Where are the electrons of the berkelium atom?

The berkelium atom has 97 electrons and a fixed nucleus, with H = Σᵢ(−½∇ᵢ² − 97/rᵢ) + W (continuum, nonrelativistic, atomic units), where W sums 1/rᵢⱼ over 4656 pairs. Let n count the electrons within R of the nucleus. Bound ⟨n⟩ in an exact ground state, of energy E, for R = 0.021, 0.07, 0.18, 0.5 and 3.7 bohr.

Bounds are rounded outwards (lower ones down, upper ones up). The gap and percentages come from the printed numbers.

The Hartree–Fock determinant [Rn] 5f¹⁰ 7s ⁶I gives E ≤ −29100. So for any number t, a lower bound L on H + tn gives, in the ground state, t⟨n⟩ ≥ L − E ≥ L + 29100. Smearing the 97 electrons to Gaussians of width s lowers their repulsion, and their difference from a screening charge (charges q shaped like exp(−r²/a²)) has a positive Coulomb energy. Dropping that square gives Onsager's inequality W ≥ Σᵢu(rᵢ) − D, with u(r) = maxₛ[Σq erf(r/√(a² + s²))/r − 1/(√(2π)s)] and D = ΣΣqq′/√(π(a² + a′²)). That leaves independent electrons, whose lowest levels we add up. At t = 0, (q, a) = (3.9, 0.022), (15.6, 0.082), (38.6, 0.25), (37, 0.84) gives D ≤ 11359.83 (the unrounded sum of self-energies near 276, 1184, 2378, 650 and cross terms near 809, 677, 194, 2582, 772, 1839). At a few radii, with one term for each Gaussian and the smeared electron's self-energy last, adding the terms as rounded:

r | best s | u(r) | screened charge 97 − ru
0.01 | 0.011 | 170 + 212 + 174 + 50 − 36 = 570 | 91.3
0.03 | 0.016 | 115 + 202 + 173 + 50 − 25 = 515 | 81.6
0.1 | 0.035 | 39.0 + 138.4 + 163.9 + 49.4 − 11.4 = 379.3 | 59.1
0.3 | 0.082 | 13.0 + 52.0 + 114.9 + 47.5 − 4.9 = 222.5 | 30.3
1 | 0.28 | 3.90 + 15.60 + 38.59 + 32.92 − 1.42 = 89.59 | 7.4
3 | 1.2 | 1.30 + 5.20 + 12.86 + 12.29 − 0.33 = 31.32 | 3.0
10 | 4.2 | 0.390 + 1.559 + 3.857 + 3.696 − 0.095 = 9.407 | 2.9

Lower bounds on the filled levels of −½∇² − 97/r + u are 1s² −4151.06, 2s² −732.20, 2p⁶ −711.54, 3s² −188.93, 3p⁶ −178.24, 3d¹⁰ −157.81, 4s² −49.26, 4p⁶ −44.15, 4d¹⁰ −34.47, 4f¹⁴ −20.92, 5s² −10.80, 5p⁶ −8.70, 5d¹⁰ −4.96, 6s² −1.61, 6p⁶ −1.13, 5f¹¹ −0.61, so E ≥ −18202.27 − 11359.83 ≥ −29563. That gap, 463 or 1.6% of the upper bound's size, gets divided by t, so t can't be small, while a large t distorts the atom.

The term tn is a barrier of radius R for t > 0, which bounds the count from below, and a well for t < 0, which bounds it from above. The screening is refitted each time. The table has the best t tried from a round series, and, if that gives information, a smaller and a larger one.

R | t | L | count
0.021 | 1000 | −27612 | ≥ 1.4
0.021 | 2000 | −25871 | ≥ 1.6
0.021 | 5000 | −22253 | ≥ 1.3
0.021 | −1000 | −31745 | ≤ 2.7
0.021 | −2000 | −34215 | ≤ 2.6
0.021 | −5000 | −44296 | ≤ 3.1
0.07 | 200 | −27641 | ≥ 7.2
0.07 | 500 | −25140 | ≥ 7.9
0.07 | 1000 | −22274 | ≥ 6.8
0.07 | −150 | −31144 | ≤ 13.7
0.07 | −300 | −32863 | ≤ 12.6
0.07 | −700 | −38249 | ≤ 13.1
0.18 | 70 | −27677 | ≥ 20.3
0.18 | 150 | −25747 | ≥ 22.3
0.18 | 300 | −23088 | ≥ 20.0
0.18 | −70 | −31646 | ≤ 36.4
0.18 | −150 | −34350 | ≤ 35.0
0.18 | −300 | −40307 | ≤ 37.4
0.5 | 20 | −28377 | ≥ 36.1
0.5 | 50 | −26784 | ≥ 46.3
0.5 | 100 | −24790 | ≥ 43.1
0.5 | −20 | −30807 | ≤ 85.4
0.5 | −50 | −32871 | ≤ 75.5
0.5 | −100 | −37123 | ≤ 80.3
3.7 | 15 | −28312 | ≥ 52.5
3.7 | 30 | −27232 | ≥ 62.2
3.7 | 70 | −24828 | ≥ 61.0
3.7 | −700 | −97462 | ≤ 97.7 (no information)

For the barrier of height 150 and radius 0.18, (q, a) = (3.1, 0.02), (11, 0.069), (41.6, 0.27), (38.9, 0.86) gives D ≤ 9819.75 and, per electron, the lower bounds 1s² −4060.10, 2s² −631.11, 2p⁶ −612.73, 3s² −137.90, 3p⁶ −121.32, 3d¹⁰ −86.82, 4s² −40.83, 4p⁶ −35.32, 4d¹⁰ −25.35, 4f¹⁴ −22.72, 5s² −9.60, 5p⁶ −7.56, 5d¹⁰ −4.18, 6s² −1.71, 5f¹⁴ −1.27, 6p³ −1.26, so H + tn ≥ −15927.22 − 9819.75 ≥ −25747. Hence ⟨n⟩ ≥ (−25747 + 29100)/150 ≥ 22.3. Keeping the screening of t = 0 would give only 21.0.

For the well of depth 150 and radius 0.18, (q, a) = (4.5, 0.024), (24.6, 0.1), (29.7, 0.23), (35.6, 0.75) gives D ≤ 13176.70 and, per electron, the lower bounds 1s² −4247.95, 2s² −832.75, 2p⁶ −810.71, 3s² −267.15, 3p⁶ −262.14, 3d¹⁰ −251.93, 4s² −50.30, 4f¹⁴ −46.51, 4p⁶ −44.71, 4d¹⁰ −35.88, 5s² −10.02, 5p⁶ −7.95, 5d¹⁰ −4.72, 6s² −1.75, 5f¹⁴ −1.39, 6p³ −1.31, so H + tn ≥ −21172.73 − 13176.70 ≥ −34350. Hence ⟨n⟩ ≤ (−34350 + 29100)/(−150) ≤ 35.0. Keeping the screening of t = 0 would give only 36.5.

Taking the best rows, and that the count lies between 0 and 97:

R | subshells with ⟨r⟩ < R | determinant's count | certified count | enclosed charge 97 − ⟨n⟩
0.021 | 1s | 2.0 | 1.6 to 2.6 | 94.4 to 95.4
0.07 | 1s 2s 2p | 10.0 | 7.9 to 12.6 | 84.4 to 89.1
0.18 | 1s 2s 2p 3s 3p 3d | 27.8 | 22.3 to 35.0 | 62.0 to 74.7
0.5 | 1s 2s 2p 3s 3p 3d 4s 4p 4d 4f | 60.1 | 46.3 to 75.5 | 21.5 to 50.7
3.7 | 1s 2s 2p 3s 3p 3d 4s 4p 4d 4f 5s 5p 5d 5f 6s 6p | 96.0 | 62.2 to 97.0 | 0.0 to 34.8

The intervals span 50%, 47%, 46%, 49% and 36% of the determinant's counts. On average at most 34.8 electrons lie beyond 3.7 bohr.